Sturmian bounds for H₇⁶⁺ as a piece of the face-centred cubic lattice

Nuclei 1–7, each of charge 1, are fixed at (0,0,0), (0,0,2), (0,1,1), (1,1,0), (1,1,2), (2,2,0) and (2,2,2), in units of 2/√2. An electron in ℝ³, at distances r₁, …, r₇ from them, has H = −½Δ − 1/r₁ − … − 1/r₇ in atomic units. We enclose its ground energy E.

Bounds are rounded outwards (lower ones down, upper ones up), and the ratios Mv/v up for E's lower bound and down for its upper one. Gaps and percentages of −E come from the printed bounds.

The point group Cs makes the sites within {1,2}, {4,5} and {6,7} equivalent. The table gives the distances Rᵢⱼ, the potential of the other charges Zⱼ, and ⟨H⟩ (rounded up) in each nucleus's own 1s orbital. Distances, overlaps and matrices are shown rounded, but used unrounded.
site | to 1 | to 2 | to 3 | to 4 | to 5 | to 6 | to 7 | Σ Zⱼ/Rᵢⱼ | 1s energy
1 | 0 | 2.83 | 2 | 2 | 3.46 | 4 | 4.90 | 2.10 | −2.53
3 | 2 | 2 | 0 | 2 | 2 | 3.46 | 3.46 | 2.58 | −2.96
4 | 2 | 3.46 | 2 | 0 | 2.83 | 2 | 3.46 | 2.43 | −2.84
6 | 4 | 4.90 | 3.46 | 2 | 3.46 | 0 | 2.83 | 1.89 | −2.34
Site 3 gives E ≤ −2.96, and merging all 7 units of charge gives E ≥ −24.5.

In the inner product of −½Δ + k²/2, k/rᵢ = Σₙ Pᵢₙ/n, where Pᵢₙ projects on the n² Sturmians of shell n about site i (hydrogen orbitals, all with exponent k). So H ≥ −k²/2 exactly when K = Σ ZᵢPᵢₙ/n is at most k (Birman–Schwinger). Past shell N, replacing 1/n by 1/(N+1) raises K and gives a lower bound on E, while replacing it by 0 gives an upper bound. As Σₙ Pᵢₙ = 1, either leaves a finite matrix.

For N = 1, K ≤ 3.5 + ½Σ ZᵢPᵢ₁, and that sum's nonzero eigenvalues are those of Mᵢⱼ = S(Rᵢⱼ)Zⱼ, with the overlap S(R) = (1+kR)e^(−kR). For a positive v, the top one lies between the least and greatest (Mv)ᵢ/vᵢ (Collatz–Wielandt). At k = 4.1, S(2) = 0.0025 and the rest are under 0.0005. With v = 1 the greatest ratio is 1.011. So K ≤ 3.5 + 1.011/2 ≤ 4.1, and E ≥ −8.405.
For the upper bound, K ≥ Σ ZᵢPᵢ₁. At k = 1.55, S(2) = 0.185, S(2.83) = 0.067, S(3.46) = 0.030, S(4) = 0.015 and S(4.90) = 0.0043. Here are M, with its columns summed over equivalent sites, and a v:
M | 1,2 | 3 | 4,5 | 6,7 | v | Mv/v
1 | 1.067 | 0.185 | 0.214 | 0.019 | 5 | 1.594
3 | 0.369 | 1 | 0.369 | 0.059 | 7 | 1.605
4 | 0.214 | 0.185 | 1.067 | 0.214 | 6 | 1.568
6 | 0.019 | 0.030 | 0.214 | 1.067 | 3 | 1.596
So K reaches 1.568 ≥ 1.55, and E ≤ −1.20125.

More shells, with k tuned, give these bounds in interval arithmetic. Only functions invariant under Cs are needed, as the ground state is positive.
N | functions | tail 7/(N+1) | lower | upper | gap/(−E) | time
1 | 4 | 7/2 | −8.02 | −1.23 | 209% | 20 ms
2 | 19 | 7/3 | −4.63 | −1.86 | 85% | 20 ms
3 | 52 | 7/4 | −3.62 | −2.45 | 36% | 30 ms
4 | 110 | 7/5 | −3.37 | −2.87 | 15% | 50 ms
6 | 329 | 1 | −3.274 | −3.196 | 2.4% | 0.1 s
8 | 732 | 7/9 | −3.261 | −3.237 | 0.74% | 0.5 s
11 | 1804 | 7/12 | −3.2555 | −3.2466 | 0.27% | 5.4 s
From N = 6 to 11 the gap falls like N^−3.6. The upper bound passes site 3's −2.96 by N = 6. An uncertified Ritz calculation in 337 Gaussians gives −3.2523.

A cut only misprices the weight beyond it. Here, uncertified, are the N = 11 trial state's weights ⟨Pᵢₙ⟩ in percent, the Gaussians' ⟨1/rᵢ⟩ = −∂E/∂Zᵢ, and the same derivative of the N = 2 lower bound.
site | n=1 | 2 | 3 | 4 | 5 | 6 | 7 | n>7 | ⟨1/rᵢ⟩ | at N=2
1 | 5.0 | 14.8 | 29.7 | 30.1 | 13.4 | 3.5 | 1.3 | 2.2 | 0.509 | 1.21
3 | 30.3 | 35.6 | 23.1 | 8.0 | 1.6 | 0.5 | 0.3 | 0.6 | 0.890 | 1.63
4 | 13.5 | 22.7 | 29.1 | 22.7 | 8.3 | 1.7 | 0.6 | 1.4 | 0.644 | 1.28
6 | 0.7 | 3.2 | 11.2 | 23.5 | 28.7 | 20.1 | 7.4 | 5.2 | 0.342 | 0.972
So ⟨−½Δ⟩ ≈ −3.252 + 2×0.509 + 0.890 + 2×0.644 + 2×0.342 ≈ 0.63. Cutting only some sites from 8 shells to 2 drops the lower bound from −3.261 to −3.724 for {6,7} (14% of −E), −3.493 for {1,2} (7.1%), −3.409 for {4,5} (4.6%) and −3.286 for {3} (0.77%).

Taking one nucleus away, with the others fixed, releases its repulsion less the rise in E:
removed | N | new E | repulsion lost | net energy released
1 | 7 | [−2.826, −2.795] | [2.0963, 2.0964] | [1.635, 1.676]
3 | 15 | [−2.5775, −2.5738] | [2.5773, 2.5774] | [1.895, 1.909]
4 | 7 | [−2.759, −2.722] | [2.4309, 2.4310] | [1.897, 1.944]
6 | 7 | [−2.942, −2.914] | [1.8850, 1.8851] | [1.543, 1.581]
These bounds don't decide whether losing 3 or 4 releases most.